Casimir bounds for spins 1 and 2 on a triangulated polyhedron with 11 vertices

Sites 1, 2, 3, 4, 8, 9, 10, 11 have spin s = 2; sites 5, 6, 7 have spin s = 1. H = Σ J Sᵢ·Sⱼ over 27 bonds:
J = 4 on 5–6, 5–7, 6–7
J = 3 on 2–6, 2–7, 3–5, 3–6, 4–5, 4–7, 5–8, 5–11, 6–9, 6–11, 7–8, 7–9
J = −1 on 1–2, 1–3, 1–4, 2–3, 2–4, 3–4, 8–9, 8–10, 8–11, 9–10, 9–11, 10–11
Bound E₀, the lowest of its 1.1×10⁷ energies, by splitting H into solvable pieces.

Bounds are rounded outwards (lower ones down, upper ones up). Gaps, the slack and its shares come from the printed numbers.

If H is a sum of pieces, E₀ is at least the sum of their lowest eigenvalues. S(A) sums the spins on the sites A, so S(A)² = Σ s(s+1) + 2Σ Sᵢ·Sⱼ. Two such spins of sizes a and b, coupled to c (written a ⊗ b → c), have S(A)·S(B) = [c(c+1) − a(a+1) − b(b+1)]/2. Images are under the 12 symmetries generated by (3 4)(6 7)(8 11), (2 3 4)(5 7 6)(8 9 11) and (1 10)(2 8)(3 11)(4 9)(5 6).

Minimizing each bond, E₀ ≥ −12×2×2 − 12×3×1×(2 + 1) − 3×4×1×(1 + 1) = −180. That would need S₅·S(3,4,6,7,8,11) = −4×3 − 2×2 = −16, below its minimum −11.

A star is a site with some of its neighbours. A linear program shares the couplings among stars:
  2 S₅·S(3,4,6,7,8,11) ≥ −2×1×(10 + 1) = −22; likewise S₆·S(2,3,5,7,9,11) and S₇·S(2,4,5,6,8,9)
  S₅·S(3,4,8,11) ≥ −1×(8 + 1) = −9; likewise S₆·S(2,3,9,11) and S₇·S(2,4,8,9)
  −S₁·S₂ ≥ −2×2 = −4; likewise S₁·S₃, S₁·S₄, S₈·S₁₀, S₉·S₁₀ and S₁₀·S₁₁
  −S₂·S₃ ≥ −2×2 = −4; likewise S₂·S₄, S₃·S₄, S₈·S₉, S₈·S₁₁ and S₉·S₁₁
Pairs in several pieces get their full J: 2 + 1 = 3 on 2–6; 2×2 = 4 on 5–6 (and pairs equivalent by symmetry). So E₀ ≥ −3×22 − 3×9 − 6×4 − 6×4 = −141. No weights do better: ⟨Sᵢ·Sⱼ⟩ = 4 on 1–2, 2–3; −2.25 on 2–6; −1 on 5–6 (and images) obeys all such inequalities at this energy. But it makes S(2,6,7)² = 10 + 2×(−2×2.25 − 1) = −1, below its minimum 0.

Adding triangles and tetrahedra:
  S₅·S(3,4,8,11) ≥ −1×(8 + 1) = −9; likewise S₆·S(2,3,9,11) and S₇·S(2,4,8,9)
  S(2,6,7)² ≥ 0; likewise S(3,5,6)², S(4,5,7)², S(5,6,11)², S(5,7,8)² and S(6,7,9)²
  −S₁·S₂ ≥ −2×2 = −4; likewise S₁·S₃, S₁·S₄, S₈·S₁₀, S₉·S₁₀ and S₁₀·S₁₁
  −S₂·S₃ ≥ −2×2 = −4; likewise S₂·S₄, S₃·S₄, S₈·S₉, S₈·S₁₁ and S₉·S₁₁
Pairs in several pieces get their full J: 2 + 1 = 3 on 2–6; 2×2 = 4 on 5–6 (and pairs equivalent by symmetry). Subtract the squares' s(s+1) terms, 12×2 + 6×6 = 60. So E₀ ≥ −3×9 − 6×4 − 6×4 − 60 = −135. Bicliques such as S(2,5)·S(3,4,6,7) gain nothing.

S(A)², S(B)² and S(A)·S(B) commute, so mixed pieces are solvable too, bonded or not:
  1.36 S₅·S(3,4,6,7,8,11) + 0.1 S(3,4,6,7,8,11)² is least at 1 ⊗ 6 → 5: 1.36×(−7) + 0.1×42 = −5.32 [3 images]
  −0.27 S₂·S(3,4,5,8,9) + 0.035 S(3,4,5,8,9)² is least at 2 ⊗ 7 → 9: −0.27×14 + 0.035×56 = −1.82 [12 images]
  −0.14 S₂·S(3,4,5,8,11) + 0.02 S(3,4,5,8,11)² is least at 2 ⊗ 7 → 9: −0.14×14 + 0.02×56 = −0.84 [6 images]
  0.54 S₅·S(3,4,6,8,11) + 0.035 S(3,4,6,8,11)² is least at 1 ⊗ 7 → 6: 0.54×(−8) + 0.035×56 = −2.36 [6 images]
  −S₁·S₂ ≥ −2×2 = −4; likewise S₁·S₃, S₁·S₄, S₈·S₁₀, S₉·S₁₀ and S₁₀·S₁₁
  −0.34 S₂·S₃ ≥ −0.34×2×2 = −1.36; likewise S₂·S₄, S₃·S₄, S₈·S₉, S₈·S₁₁ and S₉·S₁₁
  −0.02 S₂·S₈ ≥ −0.02×2×2 = −0.08; likewise S₂·S₁₁, S₃·S₈, S₃·S₉, S₄·S₉ and S₄·S₁₁
  −0.04 S₂·S₉ ≥ −0.04×2×2 = −0.16; likewise S₃·S₁₁ and S₄·S₈
Pairs in several pieces get their full J: 0.2 + 6×0.07 + 2×0.04 − 2×0.14 − 4×0.27 − 0.34 = −1 on 2–3; 2×0.2 + 4×0.07 − 0.14 − 2×0.27 = 0 on 2–5; 1.36 + 2×0.54 + 0.2 + 4×0.07 + 2×0.04 = 3 on 2–6; 0.2 + 8×0.07 + 2×0.04 − 0.02 − 2×0.14 − 2×0.27 = 0 on 2–8; 2×0.2 + 8×0.07 + 4×0.04 − 0.04 − 4×0.27 = 0 on 2–9; 2×1.36 + 2×0.54 + 0.2 = 4 on 5–6 (and pairs equivalent by symmetry). Subtract the squares' s(s+1) terms, 1.35×2 + 4.2×6 = 27.9. So E₀ ≥ −3×5.32 − 12×1.82 − 6×0.84 − 6×2.36 − 6×4 − 6×1.36 − 6×0.08 − 3×0.16 − 27.9 = −118.02.

Any state's mean energy bounds E₀ from above. A collinear state with 5, 6, 7 down frustrates 5–6, 5–7, 6–7 and gives −12×6 − 12×4 + 3×4 = −108. In a coupled state Sᵢ acts as gᵢS(A) (projection theorem), with g = 1 at first. Joining A to B adds the energy K times the product S(A)·S(B), where K = Σ J gᵢgⱼ over the bonds between them:
  Align S(1,10) to 4: g = 1/2.
  Align S(2,4,8,9) to 8: g = 1/4, inner bonds −2×1×4 = −8.
  Align S(3,11) to 4: g = 1/2.
  Align S(5,6) to 2: g = 1/2, inner bonds 4×1 = 4.
  S(2,4,8,9) with S₇, 8 ⊗ 1 → 7: product (56 − 72 − 2)/2 = −9, K = 4×3×(1/4) = 3, energy −27; g scales by (72 − 9)/56 = 9/8 and −1/8.
  S(2,4,7,8,9) with S(3,11), 7 ⊗ 4 → 11: product (132 − 56 − 20)/2 = 28, K = −4×1×(9/32)×(1/2) = −0.5625, energy −15.75; g scales by (56 + 28)/132 = 7/11 and 4/11.
  S(2,3,4,7,8,9,11) with S(5,6), 11 ⊗ 2 → 9: product (90 − 132 − 6)/2 = −24, K = 4×3×(63/352)×(1/2) + 4×3×(2/11)×(1/2) + 2×4×(−7/88)×(1/2) = 325/176, energy −975/22; g scales by (132 − 24)/90 = 6/5 and −1/5.
  S(1,10) with S(2…9,11), 4 ⊗ 9 → 13: product (182 − 20 − 90)/2 = 36, K = −4×1×(189/880)×(1/2) − 2×1×(12/55)×(1/2) = −57/88, energy −513/22.
So E₀ ≤ −8 + 4 − 27 − 15.75 − 975/22 − 513/22 = −5033/44, with S = 13.

method | certified E₀ | relative gap to −116.49
27 bonds | ≥ −180.00 | 55%
+ 335 stars | ≥ −141.00 | 21%
+ 23 triangles and tetrahedra | ≥ −135.00 | 16%
+ 84 bicliques | ≥ −135.00 | 16%
48 pieces as above | ≥ −118.02 | 1.3%
best mixed pieces found on pairs, ≤ 6 connected sites, stars or bicliques (0.2 s) | ≥ −117.98 | 1.3%
SDP, ⟨O†O⟩ ≥ 0 for O linear in the spins (10 moments, <0.1 s) | ≥ −172.71 | 48%
SDP, O quadratic (181 moments, 0.2 s) | ≥ −116.60 | 0.094%
collinear | ≤ −108.00 | 7.3%
coupled | ≤ −114.38 | 1.8%
matrix-product state (65 multiplets kept, S = 13, 2 s) | ≤ −116.49 | 0

Uncertified ⟨Sᵢ·Sⱼ⟩, averaged over images, in the matrix-product state (coupled state in brackets): 3.91 (3.89) on 1–2, 3.89 (3.96) on 2–3, −2.23 (−2.19) on 2–6, 0.89 (0.97) on 5–6. The last split's slack, −116.49 + 118.02 = 1.53, divides among its pieces by how far their means in that state (from unrounded correlations) exceed their minima:
piece | mean | minimum | share with images
−S₁·S₂ | −3.914 | −4 | 34%
1.36 S₅·S(3,4,6,7,8,11) + 0.1 S(3,4,6,7,8,11)² | −5.215 | −5.32 | 21%
−0.27 S₂·S(3,4,5,8,9) + 0.035 S(3,4,5,8,9)² | −1.798 | −1.82 | 17%
−0.34 S₂·S₃ | −1.323 | −1.36 | 15%
0.54 S₅·S(3,4,6,8,11) + 0.035 S(3,4,6,8,11)² | −2.339 | −2.36 | 8%
−0.14 S₂·S(3,4,5,8,11) + 0.02 S(3,4,5,8,11)² | −0.828 | −0.84 | 5%
−0.02 S₂·S₈ | −0.0778 | −0.08 | 1%
−0.04 S₂·S₉ | −0.1599998 | −0.16 | <0.5%
Rounding makes the shares total 101%.